Building the Kantorovich potential of three electrons on 9 sites of a square lattice

A finite lattice model has three electrons, at most one per site. The sites are A (0,0), B (1,0), C (2,0), D (0,1), E (1,1), F (2,1), G (3,1), H (1,2), J (2,2):

  A B C
  D E F G
    H J

The gate-screened pair energy 200(1/r − 1/√(r² + 4)) is rounded to w = 111, 60, 29, 23, 13, 11, 10 at squared distances r² = 1, 2, 4, 5, 8, 9, 10. The mean occupations are ρ = A 0.3, B 0.25, C 0.55, D 0.2, E 0.35, F 0.45, G 0.15, H 0.45, J 0.3. A plan is a mixture of configurations (lists of occupied sites) with these means, and V is the least mean repulsion of any plan. No quantum state with these occupations has less.

The pair energies are
    B   C   D   E   F   G   H   J
A 111  29 111  60  23  10  23  13
B     111  60 111  60  23  29  23
C          23  60 111  60  23  29
D             111  29  11  60  23
E                 111  29 111  60
F                     111  60 111
G                          23  60
H                             111

Given any potential u on the sites, call a configuration's repulsion minus its sum of u its net energy. If c is the lowest of the 84 net energies, averaging gives V ≥ c + Σ u_i ρ_i. Start from the Hartree potential Σ_{j≠i} w_ij ρ_j, rounded: u = A 113, B 196, C 140, D 148, E 223, F 205, G 132, H 141, J 160. The lowest is BDF, with c = 149 − 196 − 148 − 205 = −400, so V ≥ −400 + 491.05 = 91.05.

If every lowest configuration has at most k electrons in a set S, but ρ(S) > k, raising u on S by δ gains δ(ρ(S) − k), until a fuller configuration ties. Each step scans many sets for an S with a large gain. It lists the configurations that are lowest, then one that ties with them soonest and its present net energy.
1. S = AC has ρ = 0.85 but gets none from BDF. CEJ has 1 there, at 149 − 140 − 223 − 160 = −374, so δ = 26. Now u = (139, 196, 166, 148, 223, 205, 132, 141, 160), c = −400, V ≥ 113.15.
2. S = ACDEFH has ρ = 2.3 but gets 2 from BDF, CEJ. ACE has 3 there, at 149 − 139 − 166 − 223 = −379, so δ = 21. Now u = (160, 196, 187, 169, 244, 226, 132, 162, 160), c = −442, V ≥ 119.45.
3. S = CFG has ρ = 1.15 but gets 1 from ACE, AFH, BDF, CEJ. CDF has 2 there, at 163 − 187 − 169 − 226 = −419, so δ = 23. Now u = (160, 196, 210, 169, 244, 249, 155, 162, 160), c = −465, V ≥ 122.9.
4. S = BCGH has ρ = 1.4 but gets 1 from ACE, AFH, BDF, CDF, CEJ. CEG has 2 there, at 149 − 210 − 244 − 155 = −460, so δ = 5. Now u = (160, 201, 215, 169, 244, 249, 160, 167, 160), c = −470, V ≥ 124.9.
5. S = BCH has ρ = 1.25 but gets 1 from ACE, AFH, BDF, CDF, CEG, CEJ. BFH has 2 there, at 149 − 201 − 249 − 167 = −468, so δ = 2. Now u = (160, 203, 217, 169, 244, 249, 160, 169, 160), c = −472, V ≥ 125.4.
6. S = ABCDGHJ has ρ = 2.2 but gets 2 from ACE, AFH, BDF, BFH, CDF, CEG, CEJ. ACH has 3 there, at 75 − 160 − 217 − 169 = −471, so δ = 1. Now u = (161, 204, 218, 170, 244, 249, 161, 170, 161), c = −474, V ≥ 125.6.

The lowest configurations can now be mixed into ρ, and such a plan attains the bound:
probability | configuration | repulsion | sum of u
0.25 | BFH | 60 + 29 + 60 = 149 | 623
0.2 | AFH | 23 + 23 + 60 = 106 | 580
0.2 | CDJ | 23 + 29 + 23 = 75 | 549
0.15 | CEG | 60 + 60 + 29 = 149 | 623
0.1 | ACE | 29 + 60 + 60 = 149 | 623
0.1 | CEJ | 60 + 29 + 60 = 149 | 623
Hence V = 0.25·149 + 0.2·106 + 0.2·75 + 0.15·149 + 0.1·149 + 0.1·149 = 125.6, which is 120 below the mean field, Σ_{i<j} w_ij ρ_i ρ_j ≈ 245.6. Relative to that 120, the gap was 29% initially, 10% after step 1, 2.3% after step 3 and 0.17% after step 5.

Since c doesn't depend on ρ, the same u is a tangent bound for every other density:
charge moved | tangent bound | exact | an optimal plan
0.1 from E to F | 125.6 + 0.1·5 = 126.1 | 126.6 | 0.25 BFH + 0.2 AFH + 0.15 CEG + 0.1 ACJ + 0.1 CDF + 0.1 CDJ + 0.1 CEJ
0.1 from G to F | 125.6 + 0.1·88 = 134.4 | 134.4 | 0.25 BFH + 0.2 AFH + 0.2 CEJ + 0.1 ACE + 0.1 CDF + 0.1 CDJ + 0.05 CEG
0.15 from J to B | 125.6 + 0.15·43 = 132.05 | 132.05 | 0.35 BFH + 0.2 ACE + 0.15 CDJ + 0.15 CEG + 0.05 ACH + 0.05 AFH + 0.05 BDF
0.55 from C to E | 125.6 + 0.55·26 = 139.9 | 195.5 | 0.25 AEJ + 0.2 DEF + 0.15 EGH + 0.1 BEH + 0.1 BFH + 0.1 EFH + 0.05 AEF + 0.05 BEJ